Which solvable potential comes closest to a Coulomb, logarithmic and linear potential for strangeonium?

In the continuum in three dimensions, H = −2∇² + V(r), in GeV and GeV⁻¹, for two quarks of mass 0.5, with V(r) = −0.25/r + 0.2 ln r + 0.1r. With n radial nodes, bound the levels (n = 0, ℓ = 0), (n = 1, ℓ = 0), (n = 0, ℓ = 2) and (n = 1, ℓ = 1) by pointwise comparison with solvable potentials. Errors, in brackets, are relative to the kinetic energy.

Bounds are rounded outwards (lower ones down, upper ones up). Errors and the gap come from the printed numbers.

Let U be V plus the centrifugal term. If U − W ≥ c everywhere, min–max puts each level above c plus W's level, and U − W ≤ c puts it below. Each c is proved in interval arithmetic, for rounded parameters. Only some of the forms tried are listed. On each side the last is the best, leaving aside any that barely improves on a simpler one. Errors are measured from the middle of the node count's interval.

For n = 0, ℓ = 0, U = −0.25/r + 0.2 ln r + 0.1r, and a validated node count gives 0.7917 < E < 0.7918, with a kinetic energy near 0.321.
- The Coulomb form, W = 2[s(s − 1)/r² − b/r], has the level 2[−b²/(2n + 2s)²]. With s = 1 and b = 0.749: W = −1.498/r and U − W ≥ 0.9308, tightest at r ≈ 2.7. Adding 2[−(0.749/2)²] ≈ −0.2805 gives E ≥ 0.650 (44%).
- The Pöschl–Teller form, W = 2[α²s(s − 1)/sinh²(αr) − α²b(b + 1) sech²(αr)], has the level 2[−α²(b − s − 2n)²] if b > s + 2n. With α = 0.24, s = 0.86 and b = 2.6: W = −0.01387008/sinh²(0.24r) − 1.078272 sech²(0.24r) and U − W ≥ 1.1027, tightest at r ≈ 1.1 and 4.5. Adding 2[−(0.24·1.74)²] ≈ −0.3488 gives E ≥ 0.753 (12%).
- From below, the search found no gain from moving s away from 1 in the Coulomb form.
- The oscillator form, W = 2[s(s − 1)/r² + b²r²], has the level 2[b(4n + 2s + 1)]. With s = 1 and b = 0.107: W = 0.022898r² and U − W ≤ 0.2507, tightest at r ≈ 3.7. Adding 2[0.107·3] ≈ 0.6420 gives E ≤ 0.893 (32%).
- The trigonometric Rosen–Morse form, W = 2[s(s − 1)α²/sin²(αr) − bα cot(αr)], has the level 2[−b²/(2n + 2s)² + α²(n + s)²] inside a wall at π/α. With α = 0.31, s = 1.26 and b = 0.782: W = 0.06296472/sin²(0.31r) − 0.48484 cot(0.31r) and U − W ≤ 0.719, tightest at r ≈ 1.4 and 5.0. Adding 2[0.3906² − (0.782/2.52)²] ≈ 0.1125 gives E ≤ 0.832 (13%).
- From above, the search found no gain from moving s away from 1 in the oscillator form.
The gap is 25%. This is how far the two best curves lie from U:
r | 0.83 | 1.8 | 3.2 | 5.1 | 7.4
probability inside r | 2% | 15% | 49% | 85% | 98%
Pöschl–Teller, below | 0.0234 | 0.0255 | 0.0198 | 0.0058 | 0.1223
trigonometric Rosen–Morse, above | 0.1043 | 0.0081 | 0.0175 | 0.0001 | 0.1525

For n = 1, ℓ = 0, U = −0.25/r + 0.2 ln r + 0.1r, and a validated node count gives 1.4089 < E < 1.4090, with a kinetic energy near 0.461.
- Coulomb, with s = 1 and b = 1.71: W = −3.42/r and U − W ≥ 1.4539, tightest at r ≈ 4.7. Adding 2[−(1.71/4)²] ≈ −0.3655 gives E ≥ 1.088 (70%).
- Pöschl–Teller, with α = 0.14, s = 0.81 and b = 6: W = −0.00603288/sinh²(0.14r) − 1.6464 sech²(0.14r) and U − W ≥ 1.7604, tightest at r ≈ 1.2 and 8.1. Adding 2[−(0.14·3.19)²] ≈ −0.3989 gives E ≥ 1.361 (10%).
- Oscillator, with s = 1 and b = 0.0678: W = 0.00919368r² and U − W ≤ 0.6035, tightest at r ≈ 7.2. Adding 2[0.0678·7] ≈ 0.9492 gives E ≤ 1.553 (31%).
- Trigonometric Rosen–Morse, with α = 0.21, s = 1.47 and b = 1.27: W = 0.06093738/sin²(0.21r) − 0.5334 cot(0.21r) and U − W ≤ 1.0691, tightest at r ≈ 1.5 and 8.7. Adding 2[0.5187² − (1.27/4.94)²] ≈ 0.40591 gives E ≤ 1.476 (15%).

For n = 0, ℓ = 2, U = −0.25/r + 0.2 ln r + 0.1r + 12/r², and a validated node count gives 1.50439 < E < 1.50440, with a kinetic energy near 0.468.
- Coulomb, with s = 3 and b = 2.81: W = 12/r² − 5.62/r and U − W ≥ 1.8503, tightest at r ≈ 6.4. Adding 2[−(2.81/6)²] ≈ −0.4387 gives E ≥ 1.411 (20%).
- Pöschl–Teller, with α = 0.087, s = 2.73 and b = 10.4: W = 0.0714952602/sinh²(0.087r) − 1.79476128 sech²(0.087r) and U − W ≥ 2.39003, tightest at r ≈ 4.5 and 8.7. Adding 2[−(0.087·7.67)²] ≈ −0.89055 gives E ≥ 1.4994 (1.1%).
- Oscillator, with s = 3 and b = 0.0681: W = 12/r² + 0.00927522r² and U − W ≤ 0.5993, tightest at r ≈ 7.1. Adding 2[0.0681·7] ≈ 0.9534 gives E ≤ 1.553 (10%).
- Trigonometric Rosen–Morse, with α = 0.14, s = 3.79 and b = 3.09: W = 0.41450472/sin²(0.14r) − 0.8652 cot(0.14r) and U − W ≤ 1.2806, tightest at r ≈ 4.7 and 9.0. Adding 2[0.5306² − (3.09/7.58)²] ≈ 0.23071 gives E ≤ 1.5114 (1.5%).

For n = 1, ℓ = 1, U = −0.25/r + 0.2 ln r + 0.1r + 4/r², and a validated node count gives 1.6890 < E < 1.6891, with a kinetic energy near 0.526.
- Coulomb, with s = 2 and b = 2.83: W = 4/r² − 5.66/r and U − W ≥ 1.8565, tightest at r ≈ 6.4. Adding 2[−(2.83/6)²] ≈ −0.4449 gives E ≥ 1.411 (53%).
- Pöschl–Teller, with α = 0.091, s = 1.76 and b = 10.3: W = 0.0221533312/sinh²(0.091r) − 1.92765118 sech²(0.091r) and U − W ≥ 2.38, tightest at r ≈ 2.8 and 10. Adding 2[−(0.091·6.54)²] ≈ −0.7084 gives E ≥ 1.671 (3.4%).
- Oscillator, with s = 2 and b = 0.0608: W = 4/r² + 0.00739328r² and U − W ≤ 0.7145, tightest at r ≈ 8.6. Adding 2[0.0608·9] ≈ 1.0944 gives E ≤ 1.809 (23%).
- Trigonometric Rosen–Morse, with α = 0.15, s = 2.73 and b = 2.51: W = 0.2125305/sin²(0.15r) − 0.753 cot(0.15r) and U − W ≤ 1.3172, tightest at r ≈ 3.0 and 11. Adding 2[0.5595² − (2.51/7.46)²] ≈ 0.3997 gives E ≤ 1.717 (5.3%).

By these comparisons, the step from (n = 1, ℓ = 0) up to (n = 0, ℓ = 2) is between 0.02 and 0.16, which proves their order.